6 to 59 fermions held together by an exponential well in two dimensions

N identical fermions move in the two-dimensional continuum at zero total momentum, with H = Σpᵢ²/2m + Σv(rᵢⱼ) over all pairs and v(r) = −12 exp(−r). Units are ħ = m = 1. They have four spin states. Bound the bottom E of the spectrum when these hold 2 + 2 + 1 + 1, 5 + 5 + 5 + 5, 6 + 6 + 5 + 5 or 15 + 15 + 15 + 14 particles.

Bounds are rounded outwards (lower ones down, upper ones up), with each boson energy in the summary rounded up. Gaps come from the printed numbers.

Pairs. At zero total momentum H is the sum over pairs of ap² + v with a = 2/N (Hall–Post), so an even pair is above that operator's lowest even level, and an odd pair above its lowest odd one (0 if there is none). Even pairs outnumber odd ones by at most Σ(column − row) over the Young diagram whose columns are the spin populations.
Stars. H is also half the sum, over each choice of a central particle, of the others moving independently around it in ap² + v with a = 1/(N − 1) (Lévy-Leblond). They must fill its levels by Pauli's rule. Let Fₙ be the sum of the lowest n states; labels such as 1p count the levels within a partial wave. A spin state with n particles then contributes [(N − n)Fₙ + nFₙ₋₁]/2.
Upper bounds come from determinants of oscillator orbitals, the lowest being exp(−r²/2s), filled in the order x, y, xx, xy, …. With Q quanta, their internal kinetic energy is (Q + (N − 1))/2s, and their potential energy is a sum of Talmi integrals Iₖ, the means of v in the densities r²ᵏ exp(−r²/2s). As v is concave in r², any tangent α + λr² lies above it, and that solvable problem bounds E from the same side (envelope theory).

N = 2 + 2 + 1 + 1. At a = 1/3 the even and odd levels are at least −6.626 and −3.836. The diagram gives 5, so at least 5 of the 15 pairs are odd, and E ≥ 10 × (−6.626) + 5 × (−3.836) ≥ −85.44. At a = 1/5 the lowest states are at or above −7.346 (1s) and −4.819 (1p ×2), so E ≥ 4 F₂ + 7 F₁ = 4 × (−12.165) + 7 × (−7.346) ≥ −100.09. The determinant has Q = 2 and ⟨H⟩ = 3.5/s + (39/4)I₀ + (9/2)I₁ + (3/4)I₂. At s = 0.136, I₀, I₁, … ≈ −7.771, −6.186, −5.206, so ⟨H⟩ ≈ 25.74 − 107.51 and E ≤ −81.77. The tangent at r = 0.58 has α ≈ −8.667 and λ ≈ 5.792, so E ≤ 15α + 7√(12λ) ≤ −71.64.

N = 5 + 5 + 5 + 5. At a = 1/10 the even and odd levels are at least −8.198 and −6.038. The diagram gives −10, so at least 100 of the 190 pairs are odd, and E ≥ 90 × (−8.198) + 100 × (−6.038) ≥ −1342. At a = 1/19 the lowest states are at or above −8.866 (1s), −7.029 (1p ×2), −5.937 (2s) and −5.635 (1d ×2), so E ≥ 30 F₅ + 10 F₄ = 30 × (−34.496) + 10 × (−28.861) ≥ −1324. The determinant has Q = 24 and ⟨H⟩ = 21.5/s + (2043/32)I₀ + (565/8)I₁ + (257/16)I₂ + (165/8)I₃ + (603/32)I₄. At s = 0.0678, I₀, I₁, … ≈ −8.781, −7.469, −6.612, −5.972, −5.463, so ⟨H⟩ ≈ 317 − 1420 and E ≤ −1103. The tangent at r = 0.525 has α ≈ −8.962 and λ ≈ 6.761, so E ≤ 190α + 43√(40λ) ≤ −995.

N = 6 + 6 + 5 + 5. At a = 1/11 the even and odd levels are at least −8.305 and −6.194. The diagram gives −19, so at least 125 of the 231 pairs are odd, and E ≥ 106 × (−8.305) + 125 × (−6.194) ≥ −1655. At a = 1/21 the lowest states are at or above −8.960 (1s), −7.171 (1p ×2), −6.100 (2s) and −5.809 (1d ×2), so E ≥ 16 F₆ + 23 F₅ + 5 F₄ = 16 × (−41.020) + 23 × (−35.211) + 5 × (−29.402) ≥ −1614. The determinant has Q = 28 and ⟨H⟩ = 24.5/s + (4649/64)I₀ + (1455/16)I₁ + (299/32)I₂ + (543/16)I₃ + (1545/64)I₄. At s = 0.0638, I₀, I₁, … ≈ −8.86011, −7.57280, −6.72811, −6.09574, −5.59103, so ⟨H⟩ ≈ 384.01 − 1736.97 and E ≤ −1352. The tangent at r = 0.517 has α ≈ −9.005 and λ ≈ 6.920, so E ≤ 231α + 49√(44λ) ≤ −1225.

N = 15 + 15 + 15 + 14. At a = 2/59 the even and odd levels are at least −9.261 and −7.629. The diagram gives −319, so at least 1015 of the 1711 pairs are odd, and E ≥ 696 × (−9.261) + 1015 × (−7.629) ≥ −14190. At a = 1/58 the lowest states are at or above −9.781 (1s), −8.431 (1p ×2), −7.579 (2s), −7.371 (1d ×2), −6.717 (2p ×2), −6.480 (1f ×2), −6.075 (3s), −5.946 (2d ×2) and −5.704 (1g ×2), so E ≥ 66 F₁₅ + 45 F₁₄ + 7 F₁₃ = 66 × (−104.733) + 45 × (−99.029) + 7 × (−93.325) ≥ −12022. The determinant has Q = 156 and ⟨H⟩ = 107/s + ⟨V⟩. At s = 0.0382, ⟨H⟩ ≈ 2801.0 − 13028.9 and E ≤ −10227. The tangent at r = 0.503 has α ≈ −9.0816 and λ ≈ 7.2133, so E ≤ 1711α + 214√(118λ) ≤ −9295.

Summary. The first bound puts every pair in the even level. The gap is between the best lower bound and the upper one, relative to the size of the lower bound.
N | no Pauli rule | parity | stars | upper bound | gap
2 + 2 + 1 + 1 | −99.39 | −85.44 | −100.09 | −81.77 | 4.3% (parity)
5 + 5 + 5 + 5 | −1558 | −1342 | −1324 | −1103 | 17% (stars)
6 + 6 + 5 + 5 | −1919 | −1655 | −1614 | −1352 | 16% (stars)
15 + 15 + 15 + 14 | −15846 | −14190 | −12022 | −10227 | 15% (stars)
Subtracting the energy of a Gaussian state of as many bosons proves that antisymmetry costs at least −85.44 + 98.76 = 13.32 for N = 6, −1324 + 1553 = 229 for N = 20, −1614 + 1913 = 299 for N = 22 and −12022 + 15819 = 3797 for N = 59.